Temple and Lehmann bounds for the Tietz potential in the s wave

In the continuum in three dimensions, H = −½∇² + V(r) in atomic units, with V(r) = −60/(r(1 + 2r)²). Bound the lowest level E with ℓ = 0, using N-term polynomials in r times r e^(−60r) or in r² times r e^(−1000r²) as reduced radial functions. Errors are relative to the binding energy.

Bounds are rounded outwards (lower ones down, upper ones up), and Temple's parameter ρ is rounded down. Errors and the gap come from the printed numbers; errors marked "under" are worst cases, rounded up.

Temple's bound, E ≥ ⟨H⟩ − σ²/(ρ − ⟨H⟩) with σ² = ⟨H²⟩ − ⟨H⟩², follows from (H − E)(H − ρ) ≥ 0. It needs a ρ above ⟨H⟩ and no higher than the rest of this sector's spectrum. Interval arithmetic shows V ≥ −60/r. That Coulomb potential, a constant plus ½[−b/r] with b = 120, adds ½[−b²/(2n + 2)²] to that constant for n nodes. It therefore has its second level at ½[−(120/4)²] ≈ −450, so take ρ = −450. For reference, node counting gives −1576.59086 < E < −1576.59085. The tables give the N-term Ritz upper bound, that state's variance and Temple bound, and Lehmann's lower bound. Brackets give errors from the middle of the node count's interval.

For u = r e^(−60r), Hu/u = 60/r − 1800 − 60/(r(1 + 2r)²). ⟨1/r⟩ = 60 and ⟨1/(r(1 + 2r)²)⟩ ≈ 56.275817221, so ⟨H⟩ ≈ −1576.5490333. The square is 3600/r² − 216000/r + 3240000 − 7200/(r²(1 + 2r)²) + 216000/(r(1 + 2r)²) + 3600/(r²(1 + 2r)⁴), so ⟨H²⟩ ≈ 25920000.0000 − 12960000.0000 + 3240000.0000 − 50193076.9495 + 12155576.5197 + 24323084.8575 ≈ 2485584.4277 and σ² ≈ 77.573. Temple subtracts 77.573/1126.5 ≈ 0.06886.
With u normalized and ru added, the matrices of 1, H and H² are S ≈ [[1, 0.025], [0.025, 0.000833333]], H ≈ [[−1576.55, −39.5407], [−39.5407, −0.822086]] and G ≈ [[2485580, 62223.6], [62223.6, 4105.81]]. From the unrounded entries, Ritz's equation is λ² + 762.453872λ − 1283538.27 ≈ 0. Lehmann's bound, the best Temple bound in the span, is the root below ρ of det(G − ρH − λ(H − ρS)), here λ² − 8388.36997λ − 1.57108770×10⁷ ≈ 0.
N | Ritz | its σ² | its Temple bound | Lehmann
1 | −1576.549 (0.0027%) | 77.6 | −1576.618 (0.0017%) | −1576.618 (0.0017%)
2 | −1576.5813 (0.00061%) | 150 | −1576.72 (0.0082%) | −1576.610 (0.0012%)
3 | −1576.590841 (under 2×10⁻⁶%) | 0.435 | −1576.59123 (0.000024%) | −1576.590902 (3.0×10⁻⁶%)
At N = 3, the Ritz state's innermost 1% of probability carries 81% of σ², and its outermost 1% carries 3%. The node count's ρ = −267 would take Lehmann's bound to −1576.590879 (under 2×10⁻⁶%).

For u = r e^(−1000r²), Hu/u = 3000 − 2000000r² − 60/(r(1 + 2r)²). ⟨r²⟩ = 3/4000 = 0.00075 and ⟨1/(r(1 + 2r)²)⟩ ≈ 46.74328, so ⟨H⟩ ≈ −1304.597. The square is 9000000 − 12000000000r² + 4000000000000r⁴ − 360000/(r(1 + 2r)²) + 240000000r/(1 + 2r)² + 3600/(r²(1 + 2r)⁴), so ⟨H²⟩ ≈ 9000000 − 9000000 + 3750000 − 16827581 + 5401643 + 13077508 ≈ 5401570 and σ² ≈ 3699600. Temple subtracts 3699600/854.60 ≈ 4329.
Adding r²u gives S ≈ [[1, 0.00075], [0.00075, 9.37500×10⁻⁷]], H ≈ [[−1304.6, −0.975411], [−0.975411, −0.000282055]] and G ≈ [[5401570, 2193.88], [2193.88, 3.02239]]. From the unrounded entries, Ritz's equation is λ² + 111.995λ − 1555890 ≈ 0. Lehmann's is λ² + 831.483λ − 2.06306×10⁷ ≈ 0.
N | Ritz | its σ² | its Temple bound | Lehmann
1 | −1304.59 (17%) | 3699600 | −5634 (257%) | −5634 (257%)
2 | −1304.60 (17%) | 3711600 | −5648 (258%) | −4977 (216%)
3 | −1454.78 (7.7%) | 3557000 | −4995 (217%) | −3773 (139%)
4 | −1462 (7.3%) | 3719000 | −5137 (226%) | −3639 (131%)
6 | −1506.55 (4.4%) | 3725600 | −5033 (219%) | −3212 (104%)
8 | −1526.9 (3.2%) | 3679000 | −4944 (214%) | −2997 (90%)
At N = 8 (1.0 s), the Ritz state's innermost 1% of probability carries 82% of σ², and its outermost 1% carries 1%.

With ρ = −450, the tables give at best −1576.590902 ≤ E ≤ −1576.590841, a gap of 3.9×10⁻⁶%.